Spectral gap of a quantum graph with 14 vertices and 21 wires

The wires are AB, AC, AD, BE, BJ, BL, CD, CI, DK, EG, EH, FG, GK, HK, JL, LN of length 1; CF, DF, GI, HM, IJ of length 3. The Hamiltonian is −d²/dx², with ψ continuous and outgoing slopes that add up to zero at each vertex, so λ₁ = 0. Bound the gap λ₂. Then enclose the next levels.

Bounds are rounded outwards (lower ones down, upper ones up). Percentages and ratios come from the printed bounds.

Cutting HM or LN disconnects the graph, so rearrangement compares it only with an interval of the same length 31 (Nicaise): λ₂ ≥ π²/961 ≥ 0.0102.

From above, take ψ linear on each wire, with A = −1, B = −1, C = −1, D = 0, E = 1, F = 0, G = 0, H = 3, I = −2, J = −2, K = 1, L = −2, M = 9, N = −2.

wire | ℓ | ∫ψ′² | ∫ψ | ∫ψ²
AB | 1 | 0 | −1 | 1
AC | 1 | 0 | −1 | 1
AD | 1 | 1 | −1/2 | 1/3
BE | 1 | 4 | 0 | 1/3
BJ | 1 | 1 | −3/2 | 7/3
BL | 1 | 1 | −3/2 | 7/3
CD | 1 | 1 | −1/2 | 1/3
CF | 3 | 1/3 | −3/2 | 1
CI | 1 | 1 | −3/2 | 7/3
DF | 3 | 0 | 0 | 0
DK | 1 | 1 | 1/2 | 1/3
EG | 1 | 1 | 1/2 | 1/3
EH | 1 | 4 | 2 | 13/3
FG | 1 | 0 | 0 | 0
GI | 3 | 4/3 | −3 | 4
GK | 1 | 1 | 1/2 | 1/3
HK | 1 | 4 | 2 | 13/3
HM | 3 | 12 | 18 | 117
IJ | 3 | 0 | −6 | 12
JL | 1 | 0 | −2 | 4
LN | 1 | 0 | −2 | 4
all | 31 | 101/3 | 3/2 | 485/3

With its mean removed, λ₂ ≤ (101/3)/(485/3 − (3/2)²/31) = 12524/60113 ≤ 0.2084.

On all such functions, ∫ψ′² − 0.18∫ψ² has the diagonal (2.82, 3.76, 2.973, 2.973, 2.82, 1.247, 2.973, 2.033, 1.247, 2.033, 2.82, 2.82, 0.1533, 0.94) and the off-diagonals −1.03 for ℓ = 1 and −0.4233 for ℓ = 3. Of its pivots 2.82, 3.38, 2.56, 1.73, 2.48, 0.920, 1.31, 1.44, −0.306, 3.81, 6.00, 1.78, 0.049, 0.245, one is negative, so these functions' gap exceeds 0.18. The rest of a general ψ vanishes at the vertices, adds its energy without a cross term, and costs at least π²/9. By Cauchy–Schwarz, 1/λ₂ ≤ 1/0.18 + 9/π², so λ₂ ≥ 0.1546. Dividing the wires into equal elements, the same two arguments give:

length | nodes | lower | upper | width/upper | time
1 | 24 | 0.1761 | 0.1794 | 1.8% | 2 ms
1/2 | 55 | 0.17662 | 0.17742 | 0.45% | 3 ms
1/4 | 117 | 0.17673 | 0.17693 | 0.11% | 8 ms
1/8 | 241 | 0.176756 | 0.176806 | 0.028% | 40 ms

On a wire of length ℓ, a solution of energy k² is fixed by its end values, which allows an exact count. The number of levels below k² is Σ⌊kℓ/π⌋ plus the number of negative Gaussian pivots of the vertex matrix with diagonal Σ cot kℓ and off-diagonals −1/sin kℓ.

Here every kℓ is below π, so only the pivots count.

k | pivots, A to N | count
0.42043 | 6.71, 8.05, 6.04, 4.07, 5.91, 2.02, 2.81, 3.32, −1.57, 6.76, 11.3, 4.11, 0.032, 0.00053 | 1
0.42044 | 6.71, 8.05, 6.04, 4.07, 5.91, 2.02, 2.81, 3.32, −1.57, 6.76, 11.3, 4.11, 0.032, −0.00063 | 2

The count alone gives 0.1767613 ≤ λ₂ ≤ 0.1767698, and its lower bound is 17 times the first one.

The same count encloses the next levels, here beside Friedlander's lower bound (nπ/62)² and the levels ((n − 1)π/31)² of an interval, which are no bound in general.

n | Friedlander | interval | lower | upper
3 | 0.0231 | 0.0411 | 0.2660 | 0.2661
4 | 0.0410 | 0.0924 | 0.4837 | 0.4838
5 | 0.0641 | 0.164 | 0.6292 | 0.6293
6 | 0.0924 | 0.257 | 0.7764 | 0.7765
7 | 0.125 | 0.370 | 0.9025 | 0.9027
8 | 0.164 | 0.503 | 1.032 | 1.033
9 | 0.207 | 0.657 | 1.536 | 1.537
10 | 0.256 | 0.832 | 1.782 | 1.783
11 | 0.310 | 1.03 | 2.081 | 2.082
12 | 0.369 | 1.24 | 2.467 | 2.468